The Hartree–Fock weight in trimethylamine N-oxide, from energy moments

Trimethylamine N-oxide, C₃H₉NO, has the SMILES C[N+](C)(C)[O-], whose order numbers its heavy atoms. The conformer taken has these (x, y, z) in Å and their images under x → −x: C1 (1.23, −0.11, −0.71), N2 (0, 0.39, 0), C4 (0, −0.11, 1.42), O5 (0, 1.75, 0), H on C1 (1.27, −1.21, −0.73), H on C1 (2.08, 0.30, −0.18), H on C1 (1.20, 0.30, −1.72), H on C4 (0.89, 0.30, 1.89), H on C4 (0, −1.21, 1.47). Ĥ is the Coulomb Hamiltonian of 6 electrons (36 more are frozen) in 9 orbitals: 13a′² 14a′² 7a″² of Hartree–Fock (RHF) in cc-pVDZ, and the span of their 6 most occupied MP2 natural virtuals. Its rounded integrals define a finite-basis problem, not the continuum one. Energies are in mEh, with totals counted from E(RHF) = −248.063 Eh. The Fock levels are 13a′ −509 (40% on O5), 14a′ −353, 7a″ −353, 15a′ 706 (60% on O5), 16a′ 1099, 8a″ 1099, 17a′ 1447, 18a′ 2956 and 9a″ 2956. Percentages are uncertified weights of orbitals on atoms and, below, of vectors in excitations i → a of the RHF determinant (only the largest are listed).

ψ is the lowest of 1292 ¹A′ states (in Cs), with energy E₀. Bound w = |⟨Φ|ψ⟩|², for the RHF determinant Φ, from its Lanczos coefficients a_k (diagonal) and b_k, which encode its energy moments, and a sharp floor under the second level. Bounds are rounded outwards. Widths are taken from the printed bounds; other table entries, intermediate steps and diagnostics use unrounded values.

As exceptions, (V/D)², the share of the variance and the share of the slack come from the printed numbers.

The second ¹A′ level (98% 14a′ → 15a′), rounded down, is β = 466. A verified Cholesky factorization of Ĥ − β plus a rank-one term proves that only ψ lies below it (this step needs the whole matrix, and is not timed below). So w is Φ's whole weight below 466. These are the heaviest excitations in ψ, each with the norm V and mean energy D of its part of ĤΦ, and the first-order weight (V/D)² (all uncertified):
excitation | coupling V | energy D | (V/D)² | weight in ψ
14a′ 7a″ → 16a′ 8a″ | 215 | 2351 | 0.0084 | 0.0053
13a′² → 15a′² | 130 | 1796 | 0.0052 | 0.0040
13a′ 14a′ → 15a′ 16a′ | 157 | 2115 | 0.0055 | 0.0032
13a′ 7a″ → 15a′ 8a″ | 157 | 2115 | 0.0055 | 0.0032
14a′² → 16a′² | 142 | 2095 | 0.0046 | 0.0029

Their V² make up 49% of the variance, b₁² = 517.89². With a₁ = 0, Cantelli's inequality gives w ≥ 466²/(466² + 517.89²) ≈ 0.447. Next, a₂ = 3740.82, so the Ritz values are 1870.41 ∓ √(1870.41² + 517.89²) = −70.37 and 3811.19. As E₀ is below the first, averaging (Ĥ − 3811.19)² in Φ gives w ≤ (517.89² + 3811.19²)/3881.56² ≈ 0.982 (Gauss). For the other side, the pivots of the Lanczos matrix minus β start from d₁ = −466, with d₂ = 3740.82 − 466 + 517.89²/466 = 3850.4. Closing the chain with a* = β + b₂²/d₂ = 466 + 1581.91²/3850.4 = 1115.9 makes β an eigenvalue, with the levels −141.7, 466 and 4532.4 (Gauss–Radau) and the lowest eigenvector (1, −0.2736, 0.3442). No spectrum with these moments has less weight below β (Chebyshev–Markov–Stieltjes), so w ≥ 1/(1 + 0.2736² + 0.3442²) ≈ 0.837.

Repeating this for 10 steps (18 ms to find a_k and b_k), the lowest levels also enclose E₀ (Lehmann, Ritz). The last column uses the uncertified w = 0.97148:
k | a_k | b_k | d_k | a* | E₀ ≥ | E₀ ≤ | w ≥ | w ≤ | width/(1 − w)
1 | 0 | 518 | −466 | −110 | −575.6 | 0 | 0.447 | 1 | 19
2 | 3741 | 1582 | 3850 | 1116 | −141.8 | −70.3 | 0.837 | 0.982 | 5.1
3 | 4852 | 1523 | 3736 | 1087 | −89.8 | −80.9 | 0.949 | 0.974 | 0.88
4 | 7189 | 3630 | 6102 | 2625 | −84.0 | −81.7 | 0.9660 | 0.9728 | 0.24
5 | 6054 | 2929 | 3429 | 2967 | −82.97 | −82.15 | 0.9692 | 0.9722 | 0.11
6 | 7301 | 3174 | 4334 | 2790 | −82.61 | −82.30 | 0.9705 | 0.9718 | 0.046
7 | 7535 | 4241 | 4745 | 4256 | −82.50 | −82.35 | 0.97103 | 0.97164 | 0.021
8 | 9187 | 3211 | 4931 | 2557 | −82.431 | −82.385 | 0.97131 | 0.97155 | 0.0084
9 | 6451 | 3816 | 3895 | 4204 | −82.415 | −82.394 | 0.97139 | 0.97152 | 0.0046
10 | 8628 | 3523 | 4424 | 3272 | −82.4075 | −82.3988 | 0.971437 | 0.971493 | 0.0020

At k = 3, 90% of the slack is in the lower bound, whose spectrum puts 0.028 at 466. The true second level has no weight, and the heaviest excited levels have 0.0014 at 1574 (35% 13a′² → 15a′²), 0.0027 at 2542 (34% 13a′² → 8a″²) and 0.0098 at 2580 (26% 14a′ 7a″ → 16a′ 8a″), uncertified. Lowering β to 192 or 27 would leave w ≥ 0.897 or 0.652. Knowing E₀ = −82.40 would give Eckart's w ≥ 466/548.40 ≈ 0.849, and Gordon's w ≤ 1/(1 + (82.40/517.89)²) ≈ 0.976, and then [0.954, 0.973] at k = 2, [0.9696, 0.9719] at k = 3 and [0.97079, 0.97160] at k = 4.

Varying N2–C4 (moving its two sides rigidly), with new orbitals each time:
N2–C4 | b₁ | a₂ | b₂ | β | w ≥ (Cantelli) | w at k = 2 | w later | heaviest excitation
1.30 Å | 506 | 3813 | 1603 | 454 | 0.445 | [0.839, 0.984] | [0.9710, 0.9740] at k = 5 | 0.54% 14a′ 7a″ → 8a″ 16a′
1.51 Å | 518 | 3741 | 1582 | 466 | 0.447 | [0.837, 0.982] | [0.9692, 0.9722] at k = 5 | 0.53% 14a′ 7a″ → 16a′ 8a″
1.80 Å | 460 | 3644 | 1682 | 309 | 0.310 | [0.743, 0.985] | [0.9652, 0.9699] at k = 6 | 0.45% 7a″ 14a′ → 8a″ 17a′
2.00 Å | 449 | 3589 | 1799 | 193 | 0.156 | [0.559, 0.986] | [0.9464, 0.9515] at k = 9 | 1.4% 14a′² → 15a′²
2.40 Å | 418 | 2951 | 1623 | 91 | 0.045 | [0.304, 0.982] | [0.8472, 0.8508] at k = 14 | 9.9% 14a′² → 15a′²